A Delsarte–Yudin test of the axes through the 3-element subsets of 10 objects as a ground state of exp(−2r)/r on ℝP⁸

N = 120 undirected axes in ℝ⁹ act as classical particles. Two at an angle θ have the distance r = sin θ. The energy E sums exp(−2r)/r over all 7140 pairs, and E₀ is its minimum. The candidate is the axes through the vectors in ℝ¹⁰ with 3 entries 7 and 7 entries −3, normalized, in the hyperplane of zero sum.

Bounds are rounded outwards (lower ones down, upper ones up). Unlike other decimals, differences from a bound (also as percentages) use its printed value, and shares of the slack are rounded so that they add up.

Each has squared length 210. Moving j of the positive entries, in C(3, j) C(7, j) ways, lowers the dot product by 100j, so the inner product of the unit vectors is 1 − (10/21)j. For axes these inner products are squared.

Write exp(−2r)/r as f(t), with t = cos²θ. The zonal polynomials of ℝP⁸ are P₁ = (9t − 1)/8, P₂ = (143t² − 66t + 3)/80, P₃ = (221t³ − 195t² + 39t − 1)/64, P₄ = (969t⁴ − 1292t³ + 510t² − 60t + 1)/128, P₅ = (37145t⁵ − 66861t⁴ + 40698t³ − 9690t² + 765t − 9)/2048, … Decimals are calculated from unrounded values, and then rounded.
t | partners n | f | P₁ | P₂ | P₃ | P₄ | P₅
1/441 | 63 | 0.13579674 | −6/49 | 6931/194481 | −0.014259 | 0.0067699 | −0.0035716
9/49 | 35 | 0.18167328 | 4/49 | −129/2401 | 1754/117649 | 12701/5764801 | −0.0056351
121/441 | 21 | 0.21367291 | 9/49 | −10559/194481 | −0.0064762 | 0.013563 | −0.0044493
So E/N = ½ Σ n f = 9.700445. The candidate's structure factors S_k = 1 + Σ n P_k are S₁ = 0, S₂ = 2080/9261, S₃ = 0.48750, S₄ = 1.7884, S₅ = 0.48433, so it's a 1-design. Any configuration's S_k are sums of squares, and for h = Σ c_k P_k,
2E/N = 120c₀ − h(1) + Σ n (f − h) + Σ_(k≥1) c_k S_k.
A bound needs h ≤ f and c₁, c₂, … ≥ 0.

Interpolating f at its own 1/441, 1/441, 9/49, 9/49, 121/441, 121/441 gives Newton coefficients 0.13579674, 0.20400365, 0.2695103, 0.3210513, 0.4159821, 0.53675867, and h = 0.16923365 + 0.36293154 P₁ + 0.40536364 P₂ + 0.29896927 P₃ + 0.13675299 P₄ + 0.02959434 P₅. It proves E₀/N ≥ 9.4525, and misses the candidate by (c₂S₂ + c₃S₃ + c₄S₄ + c₅S₅)/2 ≈ 0.248.

In an ideal 2-design, the 119 partners would have Σt = 37/3, Σt² = 29/11. Radau quadrature puts them at 0 and the root of 407t − 87, that is at 0, 0.2138, with weights 61.3, 57.7. Let h touch f nearby. The divided differences of f at 0, 1/5, 1/5 are
order 0: 0.13533528, 0.18688112, 0.18688112
order 1: 0.25772917, 0.32574014
order 2: 0.34005486
Newton's products expand as
t = 1/9 + (8/9) P₁
t(t − 1/5) = 4/495 + (136/585) P₁ + (80/143) P₂
So h = 0.16671978 + 0.30814808 P₁ + 0.19024048 P₂. The slack f − h = t(t − 1/5)² f⁽³⁾(ξ)/6 is nonnegative, like every derivative of f. Hence E₀/N ≥ (120c₀ − h(1))/2 ≈ (120 × 0.16671978 − 0.66510834)/2, and
9.6706 ≤ E₀/N ≤ 9.7005.

These bounds differ by 0.0299, which is 7.6% of the 0.396 saved over random positions. Of the slack, 3.1% comes from t = 1/441, 1.1% from t = 9/49, 24.1% from t = 121/441 and 71.7% from S₂. The candidate is not a ground state: numerical descent reaches a verified E/N ≤ 9.6828, which is below the candidate's E/N by 0.0176, or 59% of the gap. So 9.6706 ≤ E₀/N ≤ 9.6828.

Lower degrees give 9.46 (degree 1, contacts at 0.104).